A ground-state mean from energy bounds: a compass model in a field on two triangles that share a side

Each site has a spin ½ with Pauli matrices X, Y, Z, and a string is a product of these. Enclose ⟨O⟩ in any ground state, for
  (a) H = −3X₁X₂ − 3Y₁Y₃ − 2Z₂Z₃ − 3Y₂Y₄ − 3X₃X₄ − X₁ − 2X₂ − 2X₃ − X₄
    O = X₁ + X₂ + X₃ + X₄
  (b) H = −3Z₁Z₂ − 3Y₁Y₃ + X₂X₃ − 3Y₂Y₄ − 3Z₃Z₄ − Y₁ − Y₂ − Y₃ − Y₄
    O = Y₁ + Y₂ + Y₃ + Y₄
  (c) H = −3Z₁Z₂ − 3X₁X₃ − Y₂Y₃ − 3X₂X₄ − 3Z₃Z₄ − Z₁ − Z₂ − Z₃ − Z₄
    O = X₁X₃ + X₂X₄

Bounds are rounded outwards (lower ones down, upper ones up). Percentages come from the rounded numbers as printed.

(a) For an upper bound, start from the state with X₁ = X₂ = X₃ = X₄ = 1. With c = cos θ and s = sin θ, U = exp(iθG/2) has U†PU = cP + i·sPG if P anticommutes with G. Apply U in turn for
  G = Y₁Z₃, c₁ = 24/25, s₁ = −7/25
  G = Z₂Y₄, c₂ = 24/25, s₂ = −7/25
  G = X₁Y₂Z₃, c₃ = 40/41, s₃ = 9/41
Only products of the fixed strings have nonzero means in the starting state, so ⟨X₁X₂⟩ = ⟨X₃X₄⟩ = c₁c₂c₃ = 4608/5125, ⟨Y₁Y₃⟩ = −s₁ = 7/25, ⟨Z₂Z₃⟩ = c₁c₂s₃ = 5184/25625, ⟨Y₂Y₄⟩ = −s₂ = 7/25, ⟨X₁⟩ = c₁ = 24/25, ⟨X₂⟩ = c₂c₃ = 192/205, ⟨X₃⟩ = c₁c₃ = 192/205, ⟨X₄⟩ = c₂ = 24/25. This gives ⟨H⟩ = −3·(4608/5125) − 3·(7/25) − 2·(5184/25625) − 3·(7/25) − 3·(4608/5125) − 24/25 − 2·(192/205) − 2·(192/205) − 24/25 ≤ −13.1456.

If K = H + λO has ⟨K⟩ ≥ L in every state, then in a ground state λ⟨O⟩ is at least L minus the trial energy.

For λ = 1, K = −3X₁X₂ − 3Y₁Y₃ − 2Z₂Z₃ − 3Y₂Y₄ − 3X₃X₄ − X₂ − X₃. On any set of mutually anticommuting strings P, Σ⟨P⟩² ≤ 1, because the operator Σ⟨P⟩P has the mean Σ⟨P⟩² and squares to that same number. These inequalities can be added with weights. The weighted sets
  3 × {X₁X₂, Y₁Y₃, Z₂Z₃}
  1 × {Y₁Y₃, Z₂Z₃, X₃}
  1 × {Z₂Z₃, Y₂Y₄, X₂}
  3 × {Z₂Z₃, Y₂Y₄, X₃X₄}
add up to 3⟨X₁X₂⟩² + 4⟨Y₁Y₃⟩² + 8⟨Z₂Z₃⟩² + 4⟨Y₂Y₄⟩² + 3⟨X₃X₄⟩² + ⟨X₂⟩² + ⟨X₃⟩² ≤ 8. By Cauchy–Schwarz, with each squared coupling divided by its coefficient in that sum,
  ⟨K⟩² ≤ 8·(9/3 + 9/4 + 4/8 + 9/4 + 9/3 + 1 + 1) = 104,
so ⟨O⟩ ≥ (−√104 + 13.1456) ≥ 2.947.

For λ = −4, K = −3X₁X₂ − 3Y₁Y₃ − 2Z₂Z₃ − 3Y₂Y₄ − 3X₃X₄ − 5X₁ − 6X₂ − 6X₃ − 5X₄. The weighted sets
  3 × {X₁X₂, Y₁Y₃, Z₂Z₃}
  5 × {Y₁Y₃, X₁}
  6 × {Y₁Y₃, Z₂Z₃, X₃}
  6 × {Z₂Z₃, Y₂Y₄, X₂}
  3 × {Z₂Z₃, Y₂Y₄, X₃X₄}
  5 × {Y₂Y₄, X₄}
add up to 3⟨X₁X₂⟩² + 14⟨Y₁Y₃⟩² + 18⟨Z₂Z₃⟩² + 14⟨Y₂Y₄⟩² + 3⟨X₃X₄⟩² + 5⟨X₁⟩² + 6⟨X₂⟩² + 6⟨X₃⟩² + 5⟨X₄⟩² ≤ 28. By Cauchy–Schwarz,
  ⟨K⟩² ≤ 28·(9/3 + 9/14 + 4/18 + 9/14 + 9/3 + 25/5 + 36/6 + 36/6 + 25/5) = 7436/9,
so ⟨O⟩ ≤ (√(7436/9) − 13.1456)/4 ≤ 3.900.

Hence 2.947 ≤ ⟨O⟩ ≤ 3.900, which is 12% of [−4, 4]. Numerically (uncertified) ⟨O⟩ ≈ 3.709.

(b) For an upper bound, start from the state with Y₁ = Y₂ = Y₃ = Y₄ = 1. Apply U in turn for
  G = X₁Z₂, c₁ = 12/13, s₁ = −5/13
  G = X₃Z₄, c₂ = 12/13, s₂ = −5/13
Then ⟨Z₁Z₂⟩ = −s₁ = 5/13, ⟨Y₁Y₃⟩ = ⟨Y₂Y₄⟩ = c₁c₂ = 144/169, ⟨X₂X₃⟩ = 0, ⟨Z₃Z₄⟩ = −s₂ = 5/13, ⟨Y₁⟩ = ⟨Y₂⟩ = c₁ = 12/13, ⟨Y₃⟩ = ⟨Y₄⟩ = c₂ = 12/13. This gives ⟨H⟩ = −3·(5/13) − 3·(144/169) − 3·(144/169) − 3·(5/13) − 12/13 − 12/13 − 12/13 − 12/13 = −1878/169 ≤ −11.1124.

For λ = 1, K = −3Z₁Z₂ − 3Y₁Y₃ + X₂X₃ − 3Y₂Y₄ − 3Z₃Z₄. The weighted sets
  1 × {Z₁Z₂, Y₁Y₃, X₂X₃}
  1 × {X₂X₃, Y₂Y₄, Z₃Z₄}
add up to ⟨Z₁Z₂⟩² + ⟨Y₁Y₃⟩² + 2⟨X₂X₃⟩² + ⟨Y₂Y₄⟩² + ⟨Z₃Z₄⟩² ≤ 2. By Cauchy–Schwarz,
  ⟨K⟩² ≤ 2·(9 + 9 + 1/2 + 9 + 9) = 73,
so ⟨O⟩ ≥ (−√73 + 11.1124) ≥ 2.568.

For λ = −4, K = −3Z₁Z₂ − 3Y₁Y₃ + X₂X₃ − 3Y₂Y₄ − 3Z₃Z₄ − 5Y₁ − 5Y₂ − 5Y₃ − 5Y₄. The weighted sets
  3 × {Z₁Z₂, Y₁}
  3 × {Z₁Z₂, X₂X₃, Y₂}
  2 × {Z₁Z₂, Y₁Y₃, X₂X₃}
  3 × {X₂X₃, Z₃Z₄, Y₃}
  3 × {Z₃Z₄, Y₄}
  2 × {X₂X₃, Y₂Y₄, Z₃Z₄}
add up to 8⟨Z₁Z₂⟩² + 2⟨Y₁Y₃⟩² + 10⟨X₂X₃⟩² + 2⟨Y₂Y₄⟩² + 8⟨Z₃Z₄⟩² + 3⟨Y₁⟩² + 3⟨Y₂⟩² + 3⟨Y₃⟩² + 3⟨Y₄⟩² ≤ 16. By Cauchy–Schwarz,
  ⟨K⟩² ≤ 16·(9/8 + 9/2 + 1/10 + 9/2 + 9/8 + 25/3 + 25/3 + 25/3 + 25/3) = 10724/15,
so ⟨O⟩ ≤ (√(10724/15) − 11.1124)/4 ≤ 3.907.

Hence 2.568 ≤ ⟨O⟩ ≤ 3.907, which is 17% of [−4, 4]. Numerically ⟨O⟩ ≈ 3.586.

(c) For an upper bound, take these blocks side by side (unnormalized, with Z = 1 on ↑):
  5|↑↑⟩ + |↓↓⟩ on sites 1 and 3, with ⟨Z₁⟩ = ⟨Z₃⟩ = 12/13, ⟨Y₃⟩ = 0, ⟨X₁X₃⟩ = 5/13
  5|↑↑⟩ + |↓↓⟩ on sites 2 and 4, with ⟨Y₂⟩ = 0, ⟨Z₂⟩ = ⟨Z₄⟩ = 12/13, ⟨X₂X₄⟩ = 5/13
A term's mean is the product of its parts' means in the blocks. This gives ⟨H⟩ = −3·(12/13)·(12/13) − 3·(5/13) − 3·(5/13) − 3·(12/13)·(12/13) − 12/13 − 12/13 − 12/13 − 12/13 = −1878/169 ≤ −11.1124.

For λ = 2, K = −3Z₁Z₂ − X₁X₃ − Y₂Y₃ − X₂X₄ − 3Z₃Z₄ − Z₁ − Z₂ − Z₃ − Z₄. The weighted sets
  1 × {X₁X₃, Z₁}
  3 × {Z₁Z₂, X₁X₃, Y₂Y₃}
  1 × {X₁X₃, Y₂Y₃, Z₃}
  1 × {Y₂Y₃, X₂X₄, Z₂}
  1 × {X₂X₄, Z₄}
  3 × {Y₂Y₃, X₂X₄, Z₃Z₄}
add up to 3⟨Z₁Z₂⟩² + 5⟨X₁X₃⟩² + 8⟨Y₂Y₃⟩² + 5⟨X₂X₄⟩² + 3⟨Z₃Z₄⟩² + ⟨Z₁⟩² + ⟨Z₂⟩² + ⟨Z₃⟩² + ⟨Z₄⟩² ≤ 10. By Cauchy–Schwarz,
  ⟨K⟩² ≤ 10·(9/3 + 1/5 + 1/8 + 1/5 + 9/3 + 1 + 1 + 1 + 1) = 421/4,
so ⟨O⟩ ≥ (−√(421/4) + 11.1124)/2 ≥ 0.426.

For λ = −3, K = −3Z₁Z₂ − 6X₁X₃ − Y₂Y₃ − 6X₂X₄ − 3Z₃Z₄ − Z₁ − Z₂ − Z₃ − Z₄. The weighted sets
  1 × {X₁X₃, Z₁}
  3 × {Z₁Z₂, X₁X₃, Y₂Y₃}
  1 × {X₁X₃, Y₂Y₃, Z₃}
  1 × {Y₂Y₃, X₂X₄, Z₂}
  1 × {X₂X₄, Z₄}
  3 × {Y₂Y₃, X₂X₄, Z₃Z₄}
add up to 3⟨Z₁Z₂⟩² + 5⟨X₁X₃⟩² + 8⟨Y₂Y₃⟩² + 5⟨X₂X₄⟩² + 3⟨Z₃Z₄⟩² + ⟨Z₁⟩² + ⟨Z₂⟩² + ⟨Z₃⟩² + ⟨Z₄⟩² ≤ 10. By Cauchy–Schwarz,
  ⟨K⟩² ≤ 10·(9/3 + 36/5 + 1/8 + 36/5 + 9/3 + 1 + 1 + 1 + 1) = 981/4,
so ⟨O⟩ ≤ (√(981/4) − 11.1124)/3 ≤ 1.517.

Hence 0.426 ≤ ⟨O⟩ ≤ 1.517, which is 27% of [−2, 2]. Numerically ⟨O⟩ ≈ 0.808.